A particle in a polyomino of 21 squares

· · A B · · · · ·
· C D E F · G H I
J K L M N O P Q ·
· R · S · · T U ·

A to U are unit squares. Bound the lowest eigenvalue λ of the continuum −∇² in the lettered region, with ψ = 0 on its walls. Then bound the probabilities of some well-occupied squares.

Bounds, including those on probabilities, are rounded outwards (lower ones down, upper ones up). Gaps and the probabilities' ranges come from the printed bounds.

Enlarging the region lowers λ, so the enclosing 9×4 box gives λ ≥ π²(1/81 + 1/16) ≥ 0.7386. Rounding it into a disc of the same area 21 also lowers it (Faber–Krahn), so λ ≥ 2.4048²π/21 ≥ 0.8651. Along a wall-to-wall chord of length ℓ, the kinetic energy is at least π²/ℓ² per unit probability. Summed over the axis-parallel chords through a point, 1/ℓ² is 1/64 + 1/16 = 5/64 in M; 1/16 + 1/16 = 1/8 in E; 1/64 + 1/9 = 73/576 in K, L, P and Q; 1/16 + 1/9 = 25/144 in C and D; 1/9 + 1/9 = 2/9 in G and H; 1/64 + 1/4 = 17/64 in N; and no less in A, B, F, I, J, O, R, S, T and U. So λ ≥ 5π²/64 ≥ 0.7710.

The inscribed 4×2 rectangle CDEFKLMN gives λ ≤ 5π²/16 ≤ 3.085. A better trial state mixes the normalized ground states of three rectangles, each extended by zero: u₁ on CDEFKLMN (4×2, level 3.085), u₂ on ABDELM (2×3, level 3.565) and u₃ on BEMS (1×4, level 10.49). Where they overlap, (∫uᵢuⱼ, ∫∇uᵢ·∇uⱼ) is (0.687, 1.18) for u₁u₂; (0.491, 0.607) for u₁u₃; (0.534, 1.65) for u₂u₃. These are rounded to the safe side, and ψ = 10u₁ + 7u₂ + u₃ has ∫ψ² ≥ 263.476 and ∫|∇ψ|² ≤ 694.115, so λ ≤ 2.635.

Hersch's method gives each shared edge its own number p, and adds p∫ψ² over that edge to the energy on one side and −p∫ψ² on the other, which changes nothing in total. Each square then separates into intervals with these Robin coefficients at their ends (∞ at walls), and λ is at least the lowest square's level. The table gives each interval's two coefficients and its ground state, with rounded constants and coordinates measured within the square, and adds up the exact levels, each rounded down.

square | x ends: ground state | y ends: ground state | level ≥
A | (∞, 0): sin(πx/2) | (−1.16, ∞): sinh(0.704(1−y)) | 2.467 − 0.496 = 1.971
B | (0, ∞): cos(πx/2) | (−1.16, ∞): sinh(0.704(1−y)) | 2.467 − 0.496 = 1.971
C | (∞, −1.2): sinh(0.790x) | (0.06, ∞): sin(1.61(1−y)) | −0.625 + 2.585 = 1.960
D | (1.2, 0): cos(0.918(1−x)) | (0.25, 1.16): cos(1.06y − 0.23) | 0.842 + 1.126 = 1.968
E | (0, 1.16): cos(0.907x) | (0.26, 1.16): cos(1.07y − 0.24) | 0.822 + 1.137 = 1.959
F | (−1.16, ∞): sinh(0.704(1−x)) | (0, ∞): cos(πy/2) | −0.496 + 2.467 = 1.971
G | (∞, 0.79): sin(1.95x) | (−1.55, ∞): sinh(1.36(1−y)) | 3.821 − 1.843 = 1.978
H | (−0.79, 2.83): sinh(0.342(1−x) + 0.12) | (−0.18, ∞): sin(1.45(1−y)) | −0.117 + 2.093 = 1.976
I | (−2.83, ∞): sinh(2.81(1−x)) | (∞, ∞): sin(πy) | −7.894 + 9.869 = 1.975
J | (∞, −2.83): sinh(2.81x) | (∞, ∞): sin(πy) | −7.894 + 9.869 = 1.975
K | (2.83, −0.41): sin(0.826x + 0.28) | (2.83, −0.06): sin(1.14y + 0.38) | 0.682 + 1.291 = 1.973
L | (0.41, −0.27): sin(0.167x + 0.39) | (∞, −0.25): sin(1.39y) | 0.027 + 1.941 = 1.968
M | (0.27, 0.94): cos(1.01x − 0.26) | (2.83, −0.26): sin(0.978y + 0.33) | 1.020 + 0.956 = 1.976
N | (−0.94, 2.79): sinh(0.695(1−x) + 0.25) | (∞, 0): sin(πy/2) | −0.484 + 2.467 = 1.983
O | (−2.79, 0.64): cosh(2.80(1−x) + 0.23) | (∞, ∞): sin(πy) | −7.857 + 9.869 = 2.012
P | (−0.64, 0.47): cosh(0.706(1−x) + 0.80) | (1.58, 1.55): cos(1.57y − 0.79) | −0.499 + 2.460 = 1.961
Q | (−0.47, ∞): sin(1.20(1−x)) | (0.4, 0.18): cos(0.737y − 0.50) | 1.431 + 0.543 = 1.974
R | (∞, ∞): sin(πx) | (∞, −2.83): sinh(2.81y) | 9.869 − 7.894 = 1.975
S | (∞, ∞): sin(πx) | (∞, −2.83): sinh(2.81y) | 9.869 − 7.894 = 1.975
T | (∞, 0.87): sin(1.98x) | (∞, −1.58): sinh(1.40y) | 3.936 − 1.956 = 1.980
U | (−0.87, ∞): sin(0.616(1−x)) | (∞, −0.4): sin(1.26y) | 0.380 + 1.598 = 1.978

Hence λ ≥ 1.959, set by E. Subdividing tightens this. Each row below uses the optimal p on its grid for the lower bound, and Rayleigh–Ritz with piecewise biquadratic functions for the upper one. Graded parts grow as 1:3:5:… from both ends.

parts per side | numbers p | functions | lower | upper | gap/upper | time
1 | 26 | 53 | 1.969 | 2.194 | 10% | 9 ms
2 equal | 136 | 273 | 2.040 | 2.169 | 5.9% | 20 ms
4 equal | 608 | 1217 | 2.096 | 2.158 | 2.9% | 60 ms
8 equal | 2560 | 5121 | 2.126 | 2.154 | 1.3% | 0.3 s
8 graded | 2560 | 5121 | 2.137 | 2.151 | 0.65% | 0.3 s
16 graded | 10496 | 20993 | 2.1465 | 2.1505 | 0.19% | 1.6 s

The certificate's 1.959 closes 85% of the gap between Faber–Krahn's 0.8651 and the upper bound 2.1505.

Add a potential ±v where the ground state has probability P. As a trial state it gives λ(±v) ≤ λ ± vP, so with λ ≤ 2.1505, Hersch's lower bounds on λ(+v) and λ(−v) confine P.

place | v | λ(+v) ≥ | λ(−v) ≥ | proved range of P | best trial state
E | 0.5 | 2.2635 | 2.0121 | 22.6% to 27.7% | 25.2%
D | 0.5 | 2.2597 | 2.0157 | 21.8% to 27.0% | 24.4%
M | 0.5 | 2.2181 | 2.0595 | 13.5% to 18.2% | 15.8%
L | 0.5 | 2.2061 | 2.0746 | 11.1% to 15.2% | 13.1%